42 particles with the Gaussian core exp(−4r²) in a periodic 2D cell

42 identical classical particles lie in a periodic cell of area 42, which is a 1 : 2 rectangle. They and their images interact by v(r) = exp(−4r²). Enclose e₀, the least value of the energy per particle e.

Bounds, including those on the frustration, are rounded outwards (lower ones down, upper ones up). Gaps come from the printed bounds.

The edges are 4.583, 9.165, and the wave exp(2πik·x) with indices (n₁ n₂) has k² = q/84, where q = 4n₁² + n₂². Take Ewald's split v = s + w with s = v and w = 0, as this Gaussian is narrow, and let a hat denote the Fourier transform. Then e = b + ½ Σ s(r) + ½ Σ m ŵ(k). The first sum is over a particle's partners and images, averaged over particles, and the second over k ≠ 0, with m = |Σ exp(2πik·x)|²/1764. The constant is b = [ŵ(0) − w(0)]/2 = 0. Both sums are nonnegative, so e₀ ≥ 0.

A Bravais lattice fits if its reciprocal basis has integer indices with determinant ±42. The best found are:
basis | q | first three r (partners) | ½ Σ s | e, at most
(1 9) (4 −6) | 85, 100 | 1.006 (2), 1.091 (2), 1.139 (2) | 0.03159 | 0.03159
(2 −8) (5 1) | 80, 101 | 0.976 (2), 1.097 (2), 1.18 (2) | 0.03413 | 0.03413
(3 7) (3 −7) | 85, 85 | 1.006 (4), 1.309 (2), 1.528 (2) | 0.03607 | 0.03607
(2 8) (4 −5) | 80, 89 | 0.976 (2), 1.029 (2), 1.35 (2) | 0.03743 | 0.03743
None of 304 numerical descents beats the first.

Following Delsarte and Yudin, move a function g(x) = Σ g_k cos(2πk·x)/42 from the first sum to the second. Both stay nonnegative if g lies below s summed over images and g_k ≥ −ŵ(k), and the bound rises by [g₀ − g(0)]/2. Linear programs find g, and Taylor bounds on boxes prove the inequality. Gaps are relative to the 0.0316 between b and the upper bound. The relaxed (dual) optimum can give an unused wave an impossible m ≤ −0.002, and the first with k² < 5.5 is named.
q up to | waves | lower bound | gap | violated | seconds
25 | 42 | 0.0046 | 85% | m(1 5) = −0.38 | 0.3
53 | 88 | 0.02456 | 22% | m(3 5) = −0.58 | 0.4
89 | 142 | 0.02892 | 8.4% | m(1 11) = −0.22 | 0.8
185 | 294 | 0.02957 | 6.4% | m(6 7) = −0.071 | 1.1
281 | 444 | 0.02988 | 5.4% | m(6 12) = −0.070 | 2.3
421 | 660 | 0.02990 | 5.3% | m(10 5) = −0.023 | 2.7
So 0.02990 ≤ e₀ ≤ 0.03159.

Some waves of the best certificate, with m averaged over those related by symmetry (uncertified; 0 means zero within the solvers' tolerance):
indices | number | q | k | g_k | m, relaxed | m, trial
(0 1) | 2 | 1 | 0.109 | 0.247 | 0 | 0
(0 2) | 2 | 4 | 0.218 | 0.218 | 0 | 0
(1 0) | 2 | 4 | 0.218 | 0.219 | 0 | 0
(3 6) | 4 | 72 | 0.926 | 0.0020 | 0 | 0
(4 3) | 4 | 73 | 0.932 | 0.0015 | 0 | 0
(2 8) | 4 | 80 | 0.976 | 0.00010 | 0 | 0
(4 4) | 4 | 80 | 0.976 | 0.00043 | 0 | 0
(0 9) | 2 | 81 | 0.982 | 0.00082 | 0 | 0
(1 9) | 4 | 85 | 1.006 | 0 | 0.0088 | 0.50
(3 7) | 4 | 85 | 1.006 | 0 | 0.045 | 0
(4 5) | 4 | 89 | 1.029 | 0 | 0.23 | 0
(2 9) | 4 | 97 | 1.075 | 0 | 0.38 | 0
(0 10) | 2 | 100 | 1.091 | 0 | 0.25 | 0
(3 8) | 4 | 100 | 1.091 | 0 | 0.29 | 0
(4 6) | 4 | 100 | 1.091 | 0 | 0.031 | 0.50
(5 0) | 2 | 100 | 1.091 | 0 | 0.027 | 0
(5 1) | 4 | 101 | 1.097 | 0 | 0.30 | 0
(1 10) | 4 | 104 | 1.113 | 0 | 0.0032 | 0
(5 2) | 4 | 104 | 1.113 | 0 | 0.066 | 0
(5 3) | 4 | 109 | 1.139 | 3.0×10⁻⁷ | 0 | 0.50
(3 15) | 4 | 261 | 1.763 | 4.1×10⁻⁵ | 0 | 0.50
Over all waves, and from unrounded values, the trial's ½ Σ (ŵ + g_k) m is 7% of the gap, with 2% from (3 15), and its pairs' s − g is the rest.

The infinite triangular crystal has e = 0.02960. This cell provably frustrates it, by between 0.00030 and 0.0020 per particle.